The anatomy of a DQG certificate for isocyanoborane (H₂BNC) with C–N at 2.4 Å, (10e, 10o)

The model geometry is planar C2v, with these bond lengths in Å: B–N 1.43; C–N 1.18; each B–H 1.20. Angles: B–N–C 180°, H1–B–N 118°. From there C–N is set to 2.4 Å, the pieces moving rigidly. H is the Coulomb Hamiltonian of 10 electrons in the 10 natural orbitals of a ¹A₁ CASSCF/cc-pVDZ solution, with 5 inner orbitals (4 a₁, 1 b₂) kept full. This finite model is defined by its integrals in double precision, and its lower bounds say nothing about the continuum.

Orbitals (C2v labels; main atomic weights):
1 (a₁): σ(B–N); N 2s 65%, B 2p 22%
2 (a₁): C 2s
3 (a₁): σ(B–N, C–N); N 2p 64%, N 2s 16%
4 (b₁): π(B–N, C–N); N 2p 62%, C 2p 24%
5 (b₂): in-plane π(C–N); N 2p 49%, C 2p 48%
6 (b₂): in-plane π*(C–N); C 2p 52%, N 2p 46%
7 (b₁): π*(C–N); C 2p 75%, N 2p 23%
8 (a₁): C 2p
9 (a₁): σ*(B–N); B 2p 34%, B 2s 22%, N 2p 20%
10 (b₁): π*(B–N); B 2p 62%, N 2p 13%, non-valence 24%

The determinant Φ with occupations |2222200000⟩ lies at −117.6001 hartree. E is H's lowest singlet eigenvalue, in millihartree (mEh) from there, and −E will be called the correlation energy. Which spin and symmetry blocks of the D, Q and G conditions carry the lower bound, and which squares hold its slack?

Energy bounds are rounded outwards (lower ones down, upper ones up). The gaps and percentages that follow come from the printed numbers, except the channels' shares in Φ and Ψ, which are rounded to add up to 100%.

⟨H⟩ is linear in the one- and two-electron density matrices (the moments), so its minimum under conditions that every state obeys is a lower bound, here certified in interval arithmetic. The minimizing moments are called the optimum. With annihilators a, occupations n = a†a and their total N, ⟨B†B⟩ ≥ 0 for any linear combination B of monomials aa (D), a†a† (Q) or a†a (G). For aaa (T1) or a†aa (T2), the three-electron terms cancel in ⟨B†B + BB†⟩ ≥ 0. T2′ is ⟨B†B + CC†⟩ ≥ 0, where C is of type a†aa and B adds single annihilators to it. The moments are spin-invariant, and obey the sum rules ⟨X(N − 10)⟩ = ⟨XS_z⟩ = 0 for X = 1 or a†a. So the 10 electrons form 15 singlet and 30 triplet pairs, as do the 10 holes. The singlet operators are P(p,q) = (a_p↑a_q↓ + a_q↑a_p↓)/√2, P(p,p) = a_p↑a_p↓ and C(p,q) = (a†_p↑a_q↑ + a†_p↓a_q↓)/√2, and the triplets are represented by R(p,q) = a_p↑a_q↑ and M(p,q) = a†_p↑a_q↓. Each condition thus splits into a singlet and a triplet channel, which are matrices with a row for each operator.

Full CI (5,072 ¹A₁ functions) gives a state Ψ with the leading weights |2222200000⟩ 0.424, |2222020000⟩ 0.171, |2221111000⟩ 0.129, |2220202000⟩ 0.064, |2220022000⟩ 0.038, |2211201100⟩ 0.024 and occupations 1.985, 1.963, 1.862, 1.530, 1.301, 0.700, 0.470, 0.152, 0.019, 0.018. With such a weight, Φ may lie well above the Hartree–Fock determinant, which would make relative gaps look smaller. Another singlet lies only about 34 mEh higher, so an optimum may resemble a mixture of states more than Ψ. Ψ proves E ≤ −375.72 and is numerically exact, so a lower bound's gap to that is its own slack. DQG gives E ≥ −427.9 in 0.5 s, a gap of 52.18 mEh, or 14% of the correlation energy.

The multipliers found write H − L = Σ w B†B, with L the bound and w ≥ 0 in mEh, up to the sum rules and the spin average. So in Φ the squares add up to −L = 427.9 mEh. These are the largest, with the leading terms of each normalized B (all such details are uncertified).
block | terms of B that annihilate Φ | its other terms | w | ⟨B†B⟩ in Φ | product
G singlet A₁ | 0.34 C(5,6) + 0.29 C(3,8) − 0.29 C(8,8) + … | −0.33 C(2,2) + 0.29 C(1,1) + 0.29 C(6,5) − 0.22 C(7,4) + 0.12 C(3,3) + … | 1755 | 0.15 | 263
Q singlet A₁ | 0.89 P†(2,2) − 0.25 P†(2,3) + 0.15 P†(1,2) + … | 0.16 P†(8,8) + 0.14 P†(7,7) + 0.11 P†(6,6) + … | 595 | 0.058 | 34.5
G singlet A₁ | 0.55 C(3,9) − 0.49 C(1,9) − 0.32 C(1,3) + … | 0.19 C(1,1) − 0.12 C(10,4) + 0.07 C(9,3) − 0.07 C(3,3) − 0.06 C(9,1) + … | 1082 | 0.025 | 27.1
Q singlet A₁ | 0.66 P†(1,1) + 0.45 P†(1,3) + 0.38 P†(3,3) + … | 0.12 P†(6,6) + 0.08 P†(7,7) − 0.06 P†(7,10) + 0.06 P†(10,10) + 0.05 P†(9,9) + … | 447 | 0.032 | 14.3
That is 79% of the sum.

In Ψ they add up to the gap, and the bound would be exact if every B annihilated Ψ. These are the largest there.
block | terms of B that annihilate Φ | its other terms | w | ⟨B†B⟩ in Ψ | product
G singlet A₁ | 0.34 C(5,6) + 0.29 C(3,8) − 0.29 C(8,8) + … | −0.33 C(2,2) + 0.29 C(1,1) + 0.29 C(6,5) − 0.22 C(7,4) + 0.12 C(3,3) + … | 1755 | 0.0035 | 6.14
G singlet A₁ | 0.55 C(3,9) − 0.49 C(1,9) − 0.32 C(1,3) + … | 0.19 C(1,1) − 0.12 C(10,4) + 0.07 C(9,3) − 0.07 C(3,3) − 0.06 C(9,1) + … | 1082 | 0.0033 | 3.57
G triplet A₁ | 0.58 M(1,1) + 0.45 M(1,3) − 0.40 M(9,9) + … | 0.03 M(6,5) − 0.02 M(7,4) + 0.01 M(8,3) | 382 | 0.0066 | 2.52
Q singlet A₁ | 0.66 P†(1,1) + 0.45 P†(1,3) + 0.38 P†(3,3) + … | 0.12 P†(6,6) + 0.08 P†(7,7) − 0.06 P†(7,10) + 0.06 P†(10,10) + 0.05 P†(9,9) + … | 447 | 0.0049 | 2.19
That is 28% of the sum.

Each channel's share of those two sums, over all its squares before rounding, and the bound without it:
channel | rows | in Φ | in Ψ | E ≥ without it | factor on the gap
D singlet | 55 | 3% | 6% | −436.0 | ×1.16
D triplet | 45 | < 1% | 4% | −432.9 | ×1.10
Q singlet | 55 | 19% | 23% | −497.7 | ×2.34
Q triplet | 45 | < 1% | 2% | −428.2 | ×1.01
G singlet | 100 | 76% | 51% | −3640 | ×62.6
G triplet | 100 | 2% | 14% | −456.5 | ×1.55

Without the G singlet, the optimum violates G, for example on orbitals 5 [in-plane π(C–N)] and 6 [in-plane π*(C–N)]. Take B₁ = a†₆↓a₅↓ and B₂ = a†₅↑a₆↑.
rounded mean of | Ψ | optimum
B₁†B₁ = n₅↓(1−n₆↓) = n₅↓ − n₅↓n₆↓ | 0.598 | 0.041
B₂†B₂ = (1−n₅↑)n₆↑ = n₆↑ − n₅↑n₆↑ | 0.298 | 0.025
B₁†B₂ = a†₅↓a₆↓a†₅↑a₆↑ = a†₅↑a†₅↓a₆↓a₆↑ | −0.383 | −0.255
In the last column the cross term's size exceeds the Cauchy–Schwarz limit √(0.041×0.025) = 0.032. For B = B₁ + B₂, ⟨B†B⟩ = 0.041 + 0.025 − 2×0.255 = −0.444, against 0.130 in Ψ.

Without the Q singlet, the optimum violates Q, for example on orbitals 4 [π(B–N, C–N)] and 7 [π*(C–N)]. Take B₁ = a†₇↑a†₇↓, B₂ = a†₄↑a†₇↓ and B₃ = a†₄↑a†₄↓.
rounded mean of | Ψ | optimum
B₁†B₁ = (1−n₇↑)(1−n₇↓) = 1 − n₇↑ − n₇↓ + n₇↑n₇↓ | 0.658 | 0.539
B₂†B₂ = (1−n₄↑)(1−n₇↓) = 1 − n₄↑ − n₇↓ + n₄↑n₇↓ | 0.068 | 0.083
B₃†B₃ = (1−n₄↑)(1−n₄↓) = 1 − n₄↑ − n₄↓ + n₄↑n₄↓ | 0.127 | 0.062
B₁†B₂ = −(1 − n₇↓)a†₄↑a₇↑ | −0.052 | −0.014
B₁†B₃ = a₇↓a₇↑a†₄↑a†₄↓ = a†₄↑a†₄↓a₇↓a₇↑ | −0.239 | −0.205
B₂†B₃ = −(1 − n₄↑)a†₄↓a₇↓ | 0.051 | 0.087
For B = B₁ − B₂ + 2B₃, the last column gives ⟨B†B⟩ = 0.539 + 0.083 + 4×0.062 + 2×0.014 − 4×0.205 − 4×0.087 = −0.270, against 0.178 in Ψ.

Without the G triplet, the optimum violates G, for example on orbital 2 [C 2s]. For B = a†₂↑a₂↓, B†B = (1−n₂↑)n₂↓ = n₂↓ − n₂↑n₂↓ has the mean 0.002 in Ψ, but −0.061 in that optimum.

Without the D singlet, the optimum violates D, for example on orbitals 5 [in-plane π(C–N)] and 6 [in-plane π*(C–N)]. Take B₁ = a₅↓a₅↑ and B₂ = a₆↓a₆↑.
rounded mean of | Ψ | optimum
B₁†B₁ = n₅↑n₅↓ | 0.567 | 0.540
B₂†B₂ = n₆↑n₆↓ | 0.267 | 0.175
B₁†B₂ = a†₅↑a†₅↓a₆↓a₆↑ | −0.383 | −0.369
In the last column the cross term's size exceeds the Cauchy–Schwarz limit √(0.540×0.175) = 0.307. For B = B₁ + 2B₂, ⟨B†B⟩ = 0.540 + 4×0.175 − 4×0.369 = −0.236, against 0.103 in Ψ.

Without the D triplet, the optimum violates D, for example on orbitals 4 [π(B–N, C–N)] and 10 [π*(B–N)]. For B = a₁₀↑a₄↑, B†B = n₄↑n₁₀↑ has the mean 0.002 in Ψ, but −0.007 in that optimum.

Dropping a single symmetry block of G gives these lower bounds, and factors on the gap.
symmetry | rows | singlet | triplet
A₁ | 38 | −3598 (×61.8) | −456.1 (×1.54)
A₂ | 12 | −430.1 (×1.04) | −428.0 (×1.00)
B₁ | 30 | −441.1 (×1.25) | −428.2 (×1.01)
B₂ | 20 | −436.0 (×1.16) | −427.9 (×1.00)

Adding three-index channels to DQG, one at a time:
added | rows | E ≥ | gap closed | seconds
T1 doublet | 330 | −409.3 | 36% | 0.9
T1 quartet | 120 | −425.5 | 4.6% | 0.5
T2′ doublet | 1010 | −386.12 | 80% | 6.2
T2′ quartet | 450 | −412.8 | 29% | 1.1
all four | 1910 | −384.28 | 84% | 8.4